The monomer–dimer gas on a two-dimensional net with coordination 3, 4 and 5

The infinite net has sites A, B, C and D in each cell (r₁,r₂). The bonds are A–B, A–B(−1,0), A–C, A–C(0,−1), A–D(−1,−1), B–C, B–D, C–D and their translates, where a bare letter means cell 0. Dimers cover bonds, no two sharing a site, with activity z = 1. Bound the pressure p = lim (ln Z)/N per site.

Bounds are rounded outwards (lower ones down, upper ones up). Gaps and percentages come from the printed numbers.

By Heilmann–Lieb the matching polynomial's roots are real, with squares x ≤ 4(5 − 1) = 16. So p is the mean of g(x) = ½ ln(1 + x), whose derivatives alternate in sign. By Godsil, ⟨xᵏ⟩ counts closed walks of length 2k on the tree of self-avoiding paths.

From A, the paths of 1, 2, … steps number 5, 14, 40, 110, 312, and the closed walks of 2, 4, … steps 5, 5² + 4×3 + 2 = 39, 5³ + 2×5×14 + 4×3² + 2² + 40 = 345, then 3249 and 31819.
From B or C, the paths of 1, 2, … steps number 4, 13, 35, 102, 285, and the closed walks of 2, 4, … steps 4, 4² + 2×4 + 3 + 2 = 29, 4³ + 2×4×13 + 2×4² + 3² + 2² + 35 = 248, then 2297 and 22296.
From D, the paths of 1, 2, … steps number 3, 10, 32, 88, 242, and the closed walks of 2, 4, … steps 3, 3² + 4 + 2×3 = 19, 3³ + 2×3×10 + 4² + 2×3² + 32 = 153, then 1377 and 13165.
With two rings of 3 bonds per cell, the mean first departs from that on the tree of all non-reversing paths at k = 3: 503/2 − 6×2/4 = 497/2.

For k = 0, 1, …, the moments mₖ = ⟨xᵏ⟩ begin 1, 4, 29, 497/2, 2305, 22394, 448603/2, 2295766. The means of (16 − x)xᵏ begin 12, 35, 431/2, 1671, 14486, 268005/2.

A Gauss, Radau or Lobatto rule replaces the spectrum by a few weighted nodes with the same moments up to order K, fixing none, one or both ends of x's range as nodes. The others are the roots of a polynomial that is orthogonal under the weight which vanishes at those ends. The rule integrates a Hermite interpolant of g, whose remainder has one sign, so rules with a node at 0 give lower bounds and the others upper bounds.
K = 1: Lobatto gives (3/4) g(0) + (1/4) g(16), so p ≥ 0.354.
   Gauss gives g(4), so p ≤ 0.805.
K = 2: Radau gives (13/29) g(0) + (16/29) g(29/4), so p ≥ 0.582.
   Radau gives (144/157) g(35/12) + (13/157) g(16) ≈ 0.6261 + 0.1173, so p ≤ 0.744.
K = 3: Lobatto gives 0.3947 g(0) + 0.5775 g(431/70) + (153/5512) g(16) ≈ 0 + 0.568 + 0.039, so p ≥ 0.607.
   Gauss, from the roots of 26x² − 265x + 306, gives 0.6454 g(1.328) + 0.3546 g(8.865) ≈ 0.273 + 0.406, so p ≤ 0.679.
K = 4: Radau, from the roots of 612x² − 8054x + 20371, gives 0.2898 g(0) + 0.46152 g(3.4160) + 0.24871 g(9.7441) ≈ 0 + 0.34273 + 0.29526, so p ≥ 0.637.
   Radau, from the roots of 5444x² − 50038x + 48179, gives 0.5954 g(1.093) + 0.3954 g(8.099) + 0.009206 g(16) ≈ 0.220 + 0.437 + 0.013, so p ≤ 0.670.
K = 5: Lobatto, from the roots of 48179x² − 587638x + 1317968, gives 0.2670 g(0) + 0.44464 g(2.962) + 0.28535 g(9.235) + 0.0029834 g(16) ≈ 0 + 0.306 + 0.332 + 0.004, so p ≥ 0.642.
   Gauss, from the roots of 11806x³ − 189840x² + 744318x − 405703, gives 0.46744 g(0.64778) + 0.34717 g(5.1687) + 0.185392 g(10.2634) ≈ 0.11673 + 0.31584 + 0.22447, so p ≤ 0.658.
K = 6: Radau, from the roots of 405703x³ − 7732794x² + 41489842x − 54187881, gives 0.2152 g(0) + 0.37096 g(1.9300) + 0.27076 g(6.5265) + 0.143056 g(10.6037) ≈ 0 + 0.19939 + 0.27326 + 0.17534, so p ≥ 0.6479.
   Radau, from the roots of 11261721x³ − 170332502x² + 611145262x − 291813815, gives 0.4387 g(0.5623) + 0.3451 g(4.647) + 0.2152 g(9.915) + 0.0009711 g(16) ≈ 0.0979 + 0.2987 + 0.2572 + 0.0014, so p ≤ 0.6552.

Gaps are relative to the last row's midpoint, p ≈ 0.651, and some odd K are skipped.
K | p ≥ | p ≤ | gap/p
6 | 0.6479 | 0.6552 | 1.1%
7 | 0.6488 | 0.6524 | 0.55%
8 | 0.6501 | 0.6520 | 0.29%
10 | 0.65068 | 0.65115 | 0.072%
12 | 0.65082 | 0.65095 | 0.020%
14 | 0.650858 | 0.650892 | 0.0052%
15 | 0.650862 | 0.650880 | 0.0028%
These rules and 15 exact moments took 1 s. The Mayer series begins 2 − 29/4 + 497/12 − 2305/8 ≈ −252.0, with growing terms. Over a range of z, K = 8 gives:
z | p ≥ | p ≤
1/4 | 0.296704 | 0.296719
1/2 | 0.45372 | 0.45395
1 | 0.6501 | 0.6520
2 | 0.8793 | 0.8874
4 | 1.132 | 1.157
10 | 1.488 | 1.553

The covered share of the sites is ρ = ⟨zx/(1 + zx)⟩. Its derivatives in x alternate too, and the rules without the top node are Padé approximants. These are the first few.
ρ ≤ 4z/(1 + 4z) = 0.8000
ρ ≥ 16z/(4 + 29z) ≥ 0.4848
ρ ≤ (104z + 306z²)/(26 + 265z + 306z²) ≤ 0.6868
ρ ≥ (2448z + 14468z²)/(612 + 8054z + 20371z²) ≥ 0.5825
ρ ≤ (47224z + 416986z² + 405703z³)/(11806 + 189840z + 744318z² + 405703z³) ≤ 0.6436
K = 15 gives 0.62172 ≤ ρ ≤ 0.62189. The Bethe approximation, which ignores rings, gives p ≈ 0.6546, and that lies 0.57% of p above the upper bound.